A lower bound worked in full for the 2-silylallyl radical (C₃H₇Si) with C1–H1 at 1.6 Å, (3e, 3o)

The model geometry is Cs, with these bond lengths in Å: C1–C2, C2–C3 1.38; Si–C2 1.90; C1–H1, C3–H6 1.08; C1–H2, C3–H7 1.07; Si–H3 1.46; Si–H4, Si–H5 1.46. Angles: C1–C2–Si 120°, H3–Si–C2 109°, H4–Si–C2 109°, H1–C1–C2 121°, H2–C1–C2 122°. Dihedrals: C1–C2–Si–H3 −89°, H4–Si–C2–C1 151°, H1–C1–C2–Si 179°, H2–C1–C2–Si −1°, H5–Si–C2–C1 31°. From there C1–H1 is set to 1.6 Å, the pieces moving rigidly. H is the Coulomb Hamiltonian of 3 electrons in the 3 natural orbitals of a doublet CASSCF/6-31G solution, with 18 inner orbitals kept full.

Orbitals (main atomic weights):
1: σ(C1–H1); H1 1s 49%, C1 2p 39%
2: nonbonding; C1 2p 71%, C3 2p 28%
3: σ*(C1–H1); H1 1s 51%, C1 2p 33%

With E_pq = Σ_σ a†_pσ a_qσ, and leaving out the constant energy of the nuclei and inner orbitals, H = Σ h_pq E_pq + ½ Σ (pq|rs)(E_pq E_rs − δ_qr E_ps). The integrals below, rounded to whole millihartrees (mEh), define this finite model, whose lower bounds say nothing about the continuum. Those not related to them by permutation symmetry are zero.
h₁₁ = −1344, h₂₂ = −987, h₃₃ = −983, h₁₂ = −1, h₁₃ = −79
(11|11) = 532, (22|22) = 420, (33|33) = 555, (11|22) = 347, (11|33) = 528, (22|33) = 360
(12|12) = 20, (13|13) = 165, (23|23) = 20
(11|12) = 1, (11|13) = −8, (12|23) = 18, (12|33) = 1, (13|22) = 96, (13|23) = 1, (13|33) = −8, (22|23) = 1

Enclose its lowest doublet energy E by a trial state and a certificate short enough to check.

Energy bounds are rounded outwards (lower ones down, upper ones up), and floors on eigenvalues and the certificate's constant are rounded down. Gaps come from the printed energies.

The determinant Φ with occupations |210⟩ has E₀ = 2h₁₁ + h₂₂ + (11|11) + 2(11|22) − (12|12) = −2469. These orthogonal functions have its spin:
E₃₁²Φ/2, with coupling to Φ (13|13) = 165, lies −2h₁₁ + 2h₃₃ − (11|11) + (33|33) − 2(11|22) + 2(22|33) + (12|12) − (23|23) = 771 above it
E₂₁E₃₂Φ, with squared norm 2 and coupling to Φ −h₁₃ − (11|13) + 2(12|23) − (13|22) = 27
On Φ and these, H − E₀ has the lower triangle [0; 165, 771; 27, −27, 635]. The coefficients 1, −0.21, −0.05 give E ≤ −2469 − 36.9784/1.0491 ≤ −2504.24. Full CI, which is numerically exact, gives E ≤ −2505.240, so the correlation energy E₀ − E is 36.240 mEh.

On 3 electrons, H is a sum over pairs of K = (h + h′)/2 + v, where h and h′ act on the pair's two electrons and v is their repulsion. A doublet has on average 1.5 singlet and 1.5 triplet pairs. Each costs at least K's lowest eigenvalue for its spin (the D condition). The normalized pair 11 has 2×(−1344)/2 + 532 = −812.0, and 12 has (−1344 − 987)/2 + 347 ± 20. Here are K's blocks, as rounded lower triangles, each with a floor on its eigenvalues that was proved by exact elimination.
Singlet 11, 12, 13, 22, 23, 33: [−812.0; 0.7, −798.5; −67.2, 0, −470.5; 20.0, −0.7, 25.5, −567.0; 0, 74.5, 1.5, 1.4, −605.0; 165.0, 1.4, −67.2, 20.0, 0, −428.0] ≥ −877.9
Triplet 12, 13, 23: [−838.5; 0, −800.5; −38.5, −0.5, −645.0] ≥ −845.9
So E ≥ −1.5×877.9 − 1.5×845.9 = −2585.7, a gap of 222% of the correlation energy.

Holes give the Q condition. The full shell has the Fock elements F₁₁ = −1344 + 532 + 2×347 − 20 + 2×528 − 165 = 753, F₂₂ = −987 + 420 + 2×347 − 20 + 2×360 − 20 = 807, F₃₃ = −983 + 555 + 2×528 − 165 + 2×360 − 20 = 1163, F₁₂ = 1, F₁₃ = 79 and F₂₃ = 1, and the energy tr(h + F) = −591. Its 3 holes have −F for h and the same repulsion, and form 1.5 singlet and 1.5 triplet pairs.
Singlet 11, 12, 13, 22, 23, 33: [−221.0; 0.7, −413.0; −67.2, −0.5, −265.0; 20.0, −0.7, 25.5, −387.0; 0, 74.5, 1.5, 0.7, −605.0; 165.0, 1.4, −67.2, 20.0, −0.7, −608.0] ≥ −673.7
Triplet 12, 13, 23: [−453.0; −0.5, −595.0; −38.5, −0.5, −645.0] ≥ −652.5
So E ≥ −591 − 1.5×673.7 − 1.5×652.5 = −2580.3, a gap of 207%.

Subtracting squares first does better. Let γ_pq = ⟨E_pq⟩ and Γ_pq,rs = Σ_στ ⟨a†_pσ a†_qτ a_sτ a_rσ⟩ = Γ_qp,sr = Γ_rs,pq in a real state, so that ⟨H⟩ = Σ h_pq γ_pq + ½ Σ (pr|qs) Γ_pq,rs. ‖B‖² is ⟨B†B⟩ summed over any spin components, P†_pq = a†_p↑a†_q↓ + a†_q↑a†_p↓ (one term if p = q), and σ_pq = a†_p σ a_q with Pauli's matrices.
s₁ = ‖P†₁₃ − 0.54P†₁₁ − 0.12P†₃₃‖² = 2.306 − 1.2916γ₁₁ − 1.0144γ₃₃ + 1.32γ₁₃ + 0.1458Γ₁₁,₁₁ + Γ₁₃,₁₃ + Γ₁₃,₃₁ + 0.0072Γ₃₃,₃₃ − 1.08Γ₁₁,₁₃ + 0.0648Γ₁₁,₃₃ − 0.24Γ₁₃,₃₃
s₂ = ‖σ₁₃ − 0.2σ₃₁ − 0.1σ₂₂‖² = 0.12γ₁₁ + 0.03γ₂₂ + 3γ₃₃ − 2.08Γ₁₃,₁₃ − 1.04Γ₁₃,₃₁ − 0.03Γ₂₂,₂₂ + 1.2Γ₁₁,₃₃ + 0.32Γ₁₂,₂₃ + 0.16Γ₁₂,₃₂
s₃ = ‖P†₂₂ + 0.4P†₁₁ + 0.09P†₃₃ + 0.06P†₁₂‖² = 1.1753 − 0.1636γ₁₁ − 1.0036γ₂₂ − 0.0081γ₃₃ − 0.168γ₁₂ + 0.08Γ₁₁,₁₁ + 0.0036Γ₁₂,₁₂ + 0.0036Γ₁₂,₂₁ + 0.5Γ₂₂,₂₂ + 0.00405Γ₃₃,₃₃ + 0.048Γ₁₁,₁₂ + 0.4Γ₁₁,₂₂ + 0.036Γ₁₁,₃₃ + 0.12Γ₁₂,₂₂ + 0.0108Γ₁₂,₃₃ + 0.09Γ₂₂,₃₃
s₄ = ‖P†₁₁ − 0.44P†₂₂ + 0.32P†₁₂ + 0.23P†₃₃‖² = 1.4513 − 1.1024γ₁₁ − 0.296γ₂₂ − 0.0529γ₃₃ − 0.3584γ₁₂ + 0.5Γ₁₁,₁₁ + 0.1024Γ₁₂,₁₂ + 0.1024Γ₁₂,₂₁ + 0.0968Γ₂₂,₂₂ + 0.02645Γ₃₃,₃₃ + 0.64Γ₁₁,₁₂ − 0.44Γ₁₁,₂₂ + 0.23Γ₁₁,₃₃ − 0.2816Γ₁₂,₂₂ + 0.1472Γ₁₂,₃₃ − 0.1012Γ₂₂,₃₃

In ⟨H⟩ − 143.2s₁ − 114.3s₂ − 44.5s₃ − 4.7s₄, these coefficients change:
constant: −2.306×143.2 − 1.1753×44.5 − 1.4513×4.7 ≥ −389.35
γ₁₁: −1344 + 1.2916×143.2 − 0.12×114.3 + 0.1636×44.5 + 1.1024×4.7 ≈ −1160.3
γ₂₂: −987 − 0.03×114.3 + 1.0036×44.5 + 0.296×4.7 ≈ −944.38
γ₃₃: −983 + 1.0144×143.2 − 3×114.3 + 0.0081×44.5 + 0.0529×4.7 ≈ −1180.03
γ₁₂: −2 + 0.168×44.5 + 0.3584×4.7 ≈ 7.16
γ₁₃: −158 − 1.32×143.2 ≈ −347.02
Γ₁₁,₁₁: 266 − 0.1458×143.2 − 0.08×44.5 − 0.5×4.7 ≈ 239.21
Γ₁₂,₁₂: 347 − 0.0036×44.5 − 0.1024×4.7 ≈ 346.36
Γ₁₂,₂₁: 20 − 0.0036×44.5 − 0.1024×4.7 ≈ 19.36
Γ₁₃,₁₃: 528 − 143.2 + 2.08×114.3 ≈ 622.54
Γ₁₃,₃₁: 165 − 143.2 + 1.04×114.3 ≈ 140.67
Γ₂₂,₂₂: 210 + 0.03×114.3 − 0.5×44.5 − 0.0968×4.7 ≈ 190.72
Γ₃₃,₃₃: 277.5 − 0.0072×143.2 − 0.00405×44.5 − 0.02645×4.7 ≈ 276.16
Γ₁₁,₁₂: 2 − 0.048×44.5 − 0.64×4.7 ≈ −3.14
Γ₁₁,₁₃: −16 + 1.08×143.2 ≈ 138.66
Γ₁₁,₂₂: 20 − 0.4×44.5 + 0.44×4.7 ≈ 4.27
Γ₁₁,₃₃: 165 − 0.0648×143.2 − 1.2×114.3 − 0.036×44.5 − 0.23×4.7 ≈ 15.88
Γ₁₂,₂₂: −0.12×44.5 + 0.2816×4.7 ≈ −4.02
Γ₁₂,₂₃: 36 − 0.32×114.3 ≈ −0.58
Γ₁₂,₃₂: 192 − 0.16×114.3 ≈ 173.71
Γ₁₂,₃₃: 2 − 0.0108×44.5 − 0.1472×4.7 ≈ 0.83
Γ₁₃,₃₃: −16 + 0.24×143.2 ≈ 18.37
Γ₂₂,₃₃: 20 − 0.09×44.5 + 0.1012×4.7 ≈ 16.47
Sharing each, unrounded, among its equal moments gives new integrals, and a new K.
Singlet 11, 12, 13, 22, 23, 33: [−681.87; 0.31, −686.62; −24.65, 0, −406.95; 4.27, −0.31, 25.46, −562.93; 0, −0.19, 3.79, 1.41, −682.20; 15.88, 0.59, −109.70, 16.47, 0, −627.70] ≥ −686.69
Triplet 12, 13, 23: [−725.34; 0, −688.29; −0.39, 1.79, −722.20] ≥ −725.39
So E ≥ −389.35 − 1.5×686.69 − 1.5×725.39 = −2507.47, a gap of 6.2%, and with the short trial state −2507.47 ≤ E ≤ −2504.24.

What each square buys, with the weights optimized afresh each time:
square | E ≥ with those up to it | E ≥ with all but it
s₁ | −2539.1 | −2574.9
s₂ | −2520.7 | −2539.1
s₃ | −2509.7 | −2520.2
s₄ | −2507.5 | −2509.7

A semidefinite program over all squares of aa, a†a† and a†a (DQG) certifies −2505.883 (a gap of 1.8%, in 0.02 s). Adding T1 and T2′, the sums of two squares of cubic operators whose three-electron terms cancel, gives −2505.241 (exact but for rounding).